The lowest [3,1]F° level of four electrons on a many-valley donor of charge 18, by projecting the repulsion

In an isotropic effective-mass model, four electrons with spin and valley labels are bound to a fixed charge Z = 18. In the continuum and in effective hartree, H = Σᵢ(pᵢ²/2 − 18/rᵢ) + Σᵢ<ⱼ 1/rᵢⱼ. The sector [3,1]F° has an orbital function of Young symmetry [3,1] (three electrons can share an orbital, but not four), L = 3 and odd parity, with multiplets at E₁ ≤ E₂ ≤ …. Enclose E₁.

Bounds and ranges are rounded outwards (lower ends down, upper ends up), with the blocks' levels rounded down. The shares kept and each step's gap come from the printed numbers.

Without repulsion the orbitals lie at −162/n², and [3,1]F° begins with 1s³4f at −496.125; 1s³5f at −492.48. So E₁ ≥ −496.125. As Z → ∞ the lowest level becomes 1s³4f. The hydrogenic Slater integrals of 1s³4f, in units of Z, are F⁰ = 5/8 for 1s²; F⁰ = 122069/1953125, G³ = 704/48828125 for 1s4f.

For a projector P on pair functions, Cauchy–Schwarz gives 1/r₁₂ ≥ P(P r₁₂ P)⁻¹P (Bazley). With a single function this replaces ⟨1/r₁₂⟩ by 1/⟨r₁₂⟩. At Z = 18 the six pairs of 1s³4f [3,1]F° are:
pair | number | ⟨1/r₁₂⟩ | ⟨r₁₂⟩ | share kept
1s² [2]S | 3 | F⁰ = 11.25 | 0.1215 | 73%
1s4f [1,1]F° | 2 | F⁰ − G³/7 = 1.125 | 1.003 | 89%
1s4f [2]F° | 1 | F⁰ + G³/7 = 1.125 | 1.003 | 89%
Summed over pairs, that keeps 27.7 of a repulsion of 37.1.

Let P cover all pairs from 1s, 4f, so that an electron outside this set feels no repulsion. Lower all omitted orbitals of each l to the first of them, written for instance ≥5f (Fox). This comparison Hamiltonian splits into blocks. The inner block, with all four in the set, has five states, starting at −468.450. The others have infinitely degenerate levels. Here are the lowest few, one for each symmetry of the core, which is named by its largest component:
1s³ [3]S + ≥5f: −461.315 − 162/25 ≥ −467.795
1s² [2]S + ≥2p, ≥3d: −315.772 − 162/4 − 162/9 ≥ −374.272
No such block undercuts −468.450, so E₁ ≥ −468.450.

Next we add hydrogenic shells or compact orbitals r^(l+j) exp(−36r), j = 0, 1, …, whose one-electron levels are also replaced by lower bounds. Compact (1,1) means one s and one p in all. At each step E₁ lies above the lesser of the two block columns, and below full CI in the same orbitals, all verified in interval arithmetic. Gaps are relative to 36.065, the best CI energy's rise above −496.125, and times leave out the integrals and the other moves.
step | added | states | inner block's lowest level | lowest other block | CI | gap | seconds | other moves tried, and their gaps
1 | 1s, 4f | 5 | −468.450 | [3]S + ≥5f at −467.795 | −459.000 | 26% | 0.05 | –
2 | compact (1,1) | 36 | −462.768 | [3]S + ≥5f at −462.112 | −459.312 | 9.6% | 0.03 | 5f: 25%
3 | compact (2,2,1) | 404 | −461.379 | [3]S + ≥5f at −460.723 | −459.662 | 4.8% | 0.2 | 5f: 8.8%
4 | compact (3,3,2,1) | 3338 | −460.975 | [3]S + ≥5f at −460.319 | −459.770 | 3.3% | 1.5 | 5f: 4.0%
5 | 5f | 5790 | −460.936 | [3]S + ≥6f at −458.339 | −460.014 | 2.6% | 1.8 | compact (5,4,3,2): 2.8%
6 | compact (5,4,3,2) | 21660 | −460.754 | [3]S + ≥6f at −458.159 | −460.043 | 2.0% | 9.0 | 6f: 2.5%
7 | 6f | 30885 | −460.741 | [3]S + ≥7f at −456.966 | −460.060 | 1.9% | 11 | –
Thus −460.741 ≤ E₁ ≤ −460.060, from step 7.

These diagnostics are uncertified, and use unrounded values. The last CI state's repulsion of 35.0 comes mainly from the pair symmetries below. The fourth column is the share that the projection misses in each step's own CI state. The last is how far the lowest inner level, whichever state that then is, falls if this symmetry's repulsion is dropped.
symmetry | pairs | repulsion | missed at steps 1–7 | fall
[2]S | 3.00 | 32.1 | 27%, 6.7%, 3.3%, 2.4%, 2.4%, 1.9%, 1.9% | 32.3
[1,1]F° | 2.00 | 1.88 | 11%, 11%, 11%, 11%, 3.1%, 2.9%, 2.1% | 1.99
[2]F° | 1.00 | 0.940 | 11%, 11%, 11%, 11%, 3.1%, 2.9%, 2.1% | 0.973
In all 0.66 is missed, 91% of it in [2]S pairs, against a last gap of 0.681. Traces aside, the CI state (in brackets, the inner block's) has 3.000 (3.000) s and 1.000 (1.000) f electrons, and in unscreened orbitals it includes 91.7% (94.2%) 1s³4f and 7.4% (5.2%) 1s³5f.

The [3,1]F° continuum starts at the lowest [3]S level of three electrons, which a separate calculation puts in [−453.06, −453.05]. So E₁ is bound by 7.00 to 7.70. With the inner block's next level in place of its lowest, the lower bound on E₂ first clears −460.060 at step 5, with −458.403, and reaches −458.215 at step 7, which proves E₂ − E₁ ≥ 1.845.

Beyond first order, Δ = E₁ + (49/32)Z² − 2.06250Z lies in [−1.741, −1.060]. Projection and CI at other charges give:
Z = 6 (1s, 4f–7f + 14 compact): E₁ in [−43.990, −43.826], Δ in [−1.240, −1.076]
Z = 10 (1s, 4f–6f + 14 compact): E₁ in [−133.895, −133.575], Δ in [−1.395, −1.075]